Casimir bounds for Ni₇Fe₂ as a heptagonal bipyramid

Sites 1…7 are Ni²⁺ (s = 1); sites 8, 9 are Fe³⁺ (s = 5/2). H = Σ J Sᵢ·Sⱼ over 21 bonds (model values, cm⁻¹):
J = 20 on 1–8, 1–9, 2–8, 2–9, 3–8, 3–9, 4–8, 4–9, 5–8, 5–9, 6–8, 6–9, 7–8, 7–9
J = −8 on 1–2, 1–7, 2–3, 3–4, 4–5, 5–6, 6–7
Bound E₀, the lowest of its 78,732 energies, by splitting H into solvable pieces.

Bounds are rounded outwards (lower ones down, upper ones up). Gaps come from the printed bounds.

If H is a sum of pieces, E₀ is at least the sum of their lowest eigenvalues. S(A) sums the spins on the sites A, so S(A)² = Σ s(s+1) + 2Σ Sᵢ·Sⱼ. Two such spins of sizes a and b, coupled to c (written a ⊗ b → c), have S(A)·S(B) = [c(c+1) − a(a+1) − b(b+1)]/2. Images are under the 28 symmetries generated by (2 7)(3 6)(4 5), (8 9) and (1 2 3 4 5 6 7).

Minimizing each bond, E₀ ≥ −7×8×1×1 − 14×20×1×(5/2 + 1) = −1036. That would need S₈·S(1…7) = −7×3.5 = −24.5, below its minimum −20.

A star is a site with some of its neighbours. A linear program shares the couplings among stars:
  20 S₈·S(1…7) ≥ −20×(5/2)×(7 + 1) = −400; likewise S₉·S(1…7)
  −8 S₁·S₂ ≥ −8×1×1 = −8; likewise S₁·S₇, S₂·S₃, S₃·S₄, S₄·S₅, S₅·S₆ and S₆·S₇
So E₀ ≥ −2×400 − 7×8 = −856.

Any state's mean energy bounds E₀ from above. A collinear state with 8, 9 down satisfies every bond and gives −14×50 − 7×8 = −756. In a coupled state Sᵢ acts as gᵢS(A) (projection theorem), with g = 1 at first. Joining A to B adds the energy K times the product S(A)·S(B), where K = Σ J gᵢgⱼ over the bonds between them:
  Align S(1…7) to 7: g = 1/7, inner bonds −7×8×1 = −56.
  Align S(8,9) to 5: g = 1/2.
  S(1…7) with S(8,9), 7 ⊗ 5 → 2: product (6 − 56 − 30)/2 = −40, K = 14×20×(1/7)×(1/2) = 20, energy −800.
So E₀ ≤ −56 − 800 = −856, with S = 2.

method | certified E₀ | relative gap to −856.00
21 bonds | ≥ −1036.00 | 21%
+ 317 stars | ≥ −856.00 | 0
SDP, ⟨O†O⟩ ≥ 0 for O linear in the spins (5 moments, <0.1 s) | ≥ −1283.33 | 50%
SDP, O quadratic (54 moments, <0.1 s) | ≥ −856.001 | <0.001%
collinear | ≤ −756.00 | 12%
coupled | ≤ −856.00 | 0

The bounds meet: E₀ = −856 cm⁻¹ exactly, and the coupled state minimizes every piece of the last split at once.